Weighted cluster bounds for the t–J model on the chain at n = 5/8

Spin-½ electrons move on an infinite one-dimensional lattice, and the operators c are projected so that no site is doubly occupied. The bonds are j–(j+1). Each site has two bonds.

  H = Σ_bonds [−t T_ij + J(S_i·S_j − (1/4) n_i n_j)],

with T_ij = Σ_σ (c†_iσ c_jσ + h.c.), n_i = n_i↑ + n_i↓ and S_i the spin at i. Here t = 1 and J = 0.2. There are n = 5/8 electrons per site, and e is the ground-state energy per site. How well do clusters of 2 to 10 sites bound e from below?

Bounds are rounded outwards (lower ones down, upper ones up). Unless stated otherwise, gaps and percentages come from the printed numbers.

Single bonds. First write H as a sum of two-site operators h.
  1 per cell: h = −T_12 + 0.2 S_1·S_2 − 0.05 n_1 n_2. With N = 0 to 2 electrons the lowest levels are 0, −1 and −0.2.
A bond holds N = 5/4 on average, and the cheapest mixture has N = 1 and 2, with weights 3/4 and 1/4, so e ≥ 3/4 × (−1) + 1/4 × (−0.2) = −0.8000.

Upper bounds come from trial states. Uncorrelated sites, filled at random, have energy −5/256. A Fermi sea with one fixed spin direction on each site (a net spin of 0.31 per site) gives e ≤ −0.58815. Matrix-product states of bond dimension 16, 40 and 100 give e ≤ −0.62970, −0.63083 and −0.63102. A gap is the distance from a lower bound to −0.63102, relative to the energy −5/256 + 0.63102 ≈ 0.61149 gained over the uncorrelated sites.

Anderson's clusters. Averaging a ground state over the lattice's symmetries keeps its energy and gives equivalent terms equal means. So if a cluster operator h has the same total coefficient, for each type of term, as one cell of H − μ Σ n_i, then e − 0.625μ = ⟨h⟩, which is at least the lowest level λ of h over all sectors of particle number and Sᶻ. Each bound has its own best μ, and a cluster's means refer to a mixture of the lowest states of h with the right density. The table gives the lower bound on e when each total is shared equally, and when the shares are optimized.
row | sites | bonds | largest sector | equal weights | optimized | gap | seconds
(a) | 0 1 2 | 2 | 6 | −0.75241 | −0.73952 | 18% | <0.1
(b) | 0 1 2 3 | 3 | 12 | −0.68551 | −0.67508 | 7.2% | <0.1
(c) | 0 1 2 3 4 | 4 | 30 | −0.69184 | −0.66759 | 6.0% | 0.1
(d) | 0 1 2 3 4 5 | 5 | 90 | −0.67515 | −0.65553 | 4.0% | 0.1
(e) | 0 1 2 3 4 5 6 | 6 | 210 | −0.66602 | −0.64834 | 2.8% | 0.3
(f) | 0 1 2 3 4 5 6 7 | 7 | 560 | −0.67079 | −0.64725 | 2.7% | 0.8
(g) | 0 1 2 3 4 5 6 7 8 | 8 | 1680 | −0.65859 | −0.64194 | 1.8% | 1
(h) | 0 1 2 3 4 5 6 7 8 9 | 9 | 4200 | −0.65747 | −0.64044 | 1.5% | 7
With equal weights (c) and (f) each lose to some smaller cluster. Optimized, (d) with 6 sites beats every equal-weight row.

Number the sites as listed, from 1. Row (a) has bonds 12 23. Its optimized weights, at μ = 0.09, round to
  h = −(T_12 + T_23)/2 + 0.2(S_1·S_2 + S_2·S_3)/2 − 0.05(n_1 n_2 + n_2 n_3)/2 + 0.12(n_1 + n_3)/2 − 0.21 n_2.
With 0, 1, 2, … electrons the lowest levels are about 0.00, −0.795, −0.796, −0.24. The proved minimum gives e ≥ −0.79591 + 0.09 × 0.625 = −0.73966. A separate certificate, not shown, has less rounded coefficients, and its own minimum over all particle numbers gives −0.73952.

Row (c) has bonds 12 23 34 45. Its optimized weights, at μ = 0.79, round to
  h = −0.31(T_12 + T_45)/2 − 0.69(T_23 + T_34)/2 + 0.07(S_1·S_2 + S_4·S_5)/2 + 0.13(S_2·S_3 + S_3·S_4)/2 − 0.04(n_1 n_2 + n_4 n_5)/2 − 0.01(n_2 n_3 + n_3 n_4)/2 − 0.13(n_1 + n_5)/2 − 0.38(n_2 + n_4)/2 − 0.28 n_3.
The levels are about 0.00, −0.74, −1.06, −1.161, −1.163, −0.93. The proved minimum gives e ≥ −1.16301 + 0.79 × 0.625 = −0.66926. A separate certificate with less rounded coefficients gives −0.66759.

Row (d) has bonds 12 23 34 45 56. Its optimized weights, at μ = 0.48, round to
  h = −0.21(T_12 + T_56)/2 − 0.48(T_23 + T_45)/2 − 0.31 T_34 + 0.03(S_1·S_2 + S_5·S_6)/2 + 0.1(S_2·S_3 + S_4·S_5)/2 + 0.07 S_3·S_4 − 0.02(n_1 n_2 + n_5 n_6)/2 − 0.02(n_2 n_3 + n_4 n_5)/2 − 0.01 n_3 n_4 − 0.01(n_1 + n_6)/2 − 0.17(n_2 + n_5)/2 − 0.3(n_3 + n_4)/2.
The levels are about 0.00, −0.58, −0.86, −0.955, −0.956, −0.87, −0.62. The proved minimum gives e ≥ −0.95570 + 0.48 × 0.625 = −0.65570. A separate certificate with less rounded coefficients gives −0.65553.

Row (g) has bonds 12 23 34 45 56 67 78 89. In its certificate, at μ = 0.54, h is the sum over rows of the coefficient times the average of the operators.
operators | equal share | mean at equal shares (uncertified) | optimized coefficient, rounded
T_ij, total −1:
  T_12, T_89 | 1/4 | 0.70 | −0.08
  T_23, T_78 | 1/4 | 0.61 | −0.2
  T_34, T_67 | 1/4 | 0.55 | −0.32
  T_45, T_56 | 1/4 | 0.61 | −0.4
S_i·S_j, total 0.2:
  S_1·S_2, S_8·S_9 | 1/4 | −0.18 | 0.01
  S_2·S_3, S_7·S_8 | 1/4 | −0.15 | 0.04
  S_3·S_4, S_6·S_7 | 1/4 | −0.11 | 0.07
  S_4·S_5, S_5·S_6 | 1/4 | −0.15 | 0.08
n_i n_j, total −0.05:
  n_1 n_2, n_8 n_9 | 1/4 | 0.27 | −0.01
  n_2 n_3, n_7 n_8 | 1/4 | 0.27 | −0.01
  n_3 n_4, n_6 n_7 | 1/4 | 0.32 | −0.01
  n_4 n_5, n_5 n_6 | 1/4 | 0.28 | −0.02
n_i, total −0.54:
  n_1, n_9 | 2/9 | 0.69 | −0.01
  n_2, n_8 | 2/9 | 0.56 | −0.07
  n_3, n_7 | 2/9 | 0.64 | −0.15
  n_4, n_6 | 2/9 | 0.61 | −0.2
  n_5 | 1/9 | 0.61 | −0.11
The levels are about 0.00, −0.43, −0.71, −0.87, −0.951, −0.979, −0.980, −0.950, −0.86, −0.68. The proved minimum gives e ≥ −0.97966 + 0.54 × 0.625 = −0.64216. A separate certificate with less rounded coefficients gives −0.64194. Equal weights let ⟨T_12⟩ exceed ⟨T_34⟩ by 0.15, and the optimum brings both to about 0.60.

Reweighting (g) gains 0.01665, or 60% of its gap at equal weights. By the unrounded bounds of separate runs, reweighting only T_ij gives 21% of that gain, only n_i gives 20%, only n_i n_j gives 5% and only S_i·S_j gives 4%. Reweighting all but T_ij gives 71%, all but n_i gives 90%, all but n_i n_j gives over 99% and all but S_i·S_j gives 89%.

The gap 0.01092 of (g) splits among the terms of H by the difference of their uncertified means:
term | coefficient per site | mean in the bound | in the best trial state | part of the gap
T_ij | −1 | 0.59729 | 0.58739 | 0.00990
S_i·S_j | 0.2 | −0.14726 | −0.14146 | 0.00116
n_i n_j | −0.05 | 0.30386 | 0.30680 | −0.00015
These approximate parts add up to 0.01091.

Result: −0.64044 ≤ e ≤ −0.63102, a gap of 1.5%. The lower bound comes from row (h), by a separate certificate that is not shown. The best mean-field energy found, −0.58815, is too high by 0.04287 to 0.05229.